Electrons at fillings 2/9, 2/7 and 3/7 of a Landau level that is 90% n = 1 and 10% n = 0, with bare Coulomb repulsion

Spin-polarized electrons on the infinite plane are confined to a Landau level that is 90% n = 1 and 10% n = 0, with ν particles per flux quantum. Lengths are in magnetic lengths ℓ, and energies in e²/ℓ. The pair potential is v(r) = 1/r, with transform v̂(k) = 2π/k. The level's form factor is F = 1 − (9/20)x, with x = k². We bound ε, the least interaction energy per particle less the uniform mean field, in this projected model.

Bounds are rounded outwards: lower ones and their terms down, and upper ones (the trial states' energies) up. Gaps and percentages come from the printed numbers.

The guiding centres Rⱼ have a structure factor s = ⟨|Σⱼ exp(ik·Rⱼ)|²⟩/N ≥ 0, averaged over angles and without the mean density's peak. Write x = k² and [f] = ∫s f exp(−x/2) dx. A particle has on average aₘ = 2ν − 2(−1)ᵐ + [Lₘ] ≥ 0 partners of relative angular momentum m, with Laguerre's Lₘ(x). The statistics make aₘ = 0 for even m. With U = (1 − (9/20)x)²/(2√x), ε = ε₀ + [U]/2, where ε₀ = −½∫U exp(−x/2) dx = −0.44336, rounded down. Since s ≥ 0, any W ≤ U has [W] ≤ [U]. A certificate is a W whose moment the constraints bound from below. Interval arithmetic proves each inequality for all x > 0.

Those are the pair constraints. For three-fermion operators O, ⟨O†O + OO†⟩ ≥ 0 gives matrix conditions on the same unknowns. T2 is for a pair with odd m and a hole with angular momentum j about it, up to some m + j. Its diagonal is aₘ/4 + [ψ] ≥ 1, where ψ = 2(i!/(i + l)!) xˡ Lᵢ⁽ˡ⁾(x)² exp(−x/2), i = min(m, j) and l = |m − j|. T1 is for three particles, up to some total angular momentum, and starts with 3a₁ + a₃ ≥ 16 − 16/(3ν).

ν = 2/9.
W = 0.163L₀ + 0.058L₁ + 0.097L₂ + 0.018L₃ = 0.336 − 0.306x + 0.151x²/2 − 0.018x³/6 ≤ U

x | 0.5 | 1 | 1.9 | 4 | 7.7 | 10 | 15
U | 0.4247 | 0.1512 | 0.0076 | 0.1600 | 1.095 | 1.937 | 4.268
W | 0.2015 | 0.1025 | 0.0066 | 0.1280 | 1.087 | 1.826 | 2.609

So [W] = 0.368 − 0.672ν + 0.058a₁ + 0.018a₃, and ε ≥ −0.44336 + 0.10933 = −0.33403.

ν = 2/7.
W = 0.1598L₀ + 0.053L₁ + 0.099L₂ + 0.0196L₃ + 0.0042L₄ + 0.0006L₅ = 0.3362 − 0.3296x + 0.189x²/2 − 0.0424x³/6 + 0.0072x⁴/24 − 0.0006x⁵/120 ≤ U

x | 0.5 | 1 | 2.2 | 4 | 7.8 | 10 | 15 | 20.1
U | 0.4247 | 0.1512 | 0.00003 | 0.1600 | 1.128 | 1.937 | 4.268 | 7.218
W | 0.1942 | 0.0943 | −0.00002 | 0.1492 | 1.127 | 1.924 | 4.195 | 7.068

So [W] = 0.3796 − 0.6724ν + 0.053a₁ + 0.0196a₃ + 0.0006a₅, and ε ≥ −0.44336 + 0.09374 = −0.34962.

ν = 3/7. Use T2 for m = 1 and j = 2, with ψ = x(2 − x)² exp(−x/2). The optimum with pair constraints alone violates it, with a₁/4 + [ψ] = 0.719.
W = 0.113L₀ + 0.03075L₁ + 0.078L₂ + 0.009L₃ + 0.015ψ = 0.23075 − 0.21375x + 0.105x²/2 − 0.009x³/6 + 0.015ψ ≤ U

x | 0.5 | 1 | 2.3 | 4 | 7.5 | 10 | 15
U | 0.4247 | 0.1512 | 0.0004 | 0.1600 | 1.030 | 1.937 | 4.268
W | 0.1500 | 0.0771 | −0.0004 | 0.1522 | 1.028 | 1.908 | 3.796

So [W] ≥ 0.15171 + 0.015(a₁/4 + [ψ] − 1) + 0.009(3a₁ + a₃ − 32/9), and ε ≥ −0.44336 + 0.07585 = −0.36751.

Upper bounds come from Hartree–Fock states. Uniform occupation gives νε₀, and each density wave adds its direct energy less its exchange.

State | ν = 2/9 | ν = 2/7 | ν = 3/7
uniform occupation | −0.0985 | −0.1266 | −0.1900
stripes | −0.2641 (period 5.2) | −0.2874 (period 4.9) | −0.3254 (period 4.7)
triangular Wigner crystal | −0.2998 | −0.3143 | −0.3331
triangular crystal of 2-particle bubbles | −0.2445 | −0.2842 | −0.3327
triangular crystal of 3-particle bubbles | – | −0.2349 | −0.3144

Optimized lower bounds follow, first from the pair constraints up to a given m, and last with one group of them left out.

Constraints | ν = 2/9 | ν = 2/7 | ν = 3/7 | Time
s ≥ 0 alone | −0.4434 | −0.4434 | −0.4434 | –
m ≤ 1 | −0.4434 | −0.4434 | −0.4434 | 0.05 s
m ≤ 3 | −0.3326 | −0.3516 | −0.3767 | 0.05 s
m ≤ 5 | −0.3240 | −0.3495 | −0.3746 | 0.06 s
m ≤ 7 | −0.3234 | −0.3487 | −0.3746 | 0.1 s
m ≤ 11 | −0.3231 | −0.3483 | −0.3730 | 0.1 s
m ≤ 15 | −0.3229 | −0.3480 | −0.3727 | 0.1 s
m ≤ 19 | −0.3227 | −0.3479 | −0.3727 | 0.1 s
pairs and T1 to 15 | −0.3227 | −0.3479 | −0.3638 | 0.3 s
pairs and T2 to 4 | −0.3227 | −0.3479 | −0.3702 | 0.2 s
pairs and T2 to 10 | −0.3218 | −0.3398 | −0.3611 | 0.5 s
pairs and T1 to 15 and T2 to 16 | −0.3189 | −0.3369 | −0.3589 | 1.7 s
m ≤ 19 without the statistics' zeros | −0.3230 | −0.3490 | −0.3763 | –
m ≤ 19 without aₘ ≥ 0 | −0.3471 | −0.3550 | −0.3727 | –

With gaps relative to the best trial state's gain over uniform occupation:
At ν = 2/9, −0.3189 ≤ ε ≤ −0.2998 (9.5%); T1 and T2 close 17% of the gap that pairs leave.
At ν = 2/7, −0.3369 ≤ ε ≤ −0.3143 (12%); T1 and T2 close 33% of the gap that pairs leave.
At ν = 3/7, −0.3589 ≤ ε ≤ −0.3331 (18%); T1 and T2 close 35% of the gap that pairs leave.

The first amplitudes at the relaxations' optima are uncertified, and 0 means under 0.0005.

m | 1 | 3 | 5 | 7
pseudopotential Vₘ | 0.441 | 0.310 | 0.231 | 0.193
ν = 2/9: aₘ with pair constraints | 0 | 0 | 0 | 3.39
with T1 and T2 | 0 | 0 | 1.15 | 0.92
in the best trial state | 0.03 | 0.31 | 1.03 | 1.64
ν = 2/7: aₘ with pair constraints | 0 | 0 | 2.73 | 3.58
with T1 and T2 | 0 | 0.54 | 2.59 | 1.17
in the best trial state | 0.13 | 0.89 | 1.81 | 1.74
ν = 3/7: aₘ with pair constraints | 0.80 | 0.19 | 5.15 | 1.66
with T1 and T2 | 0.63 | 1.67 | 2.67 | 1.70
in the best trial state | 0.74 | 2.21 | 2.08 | 1.27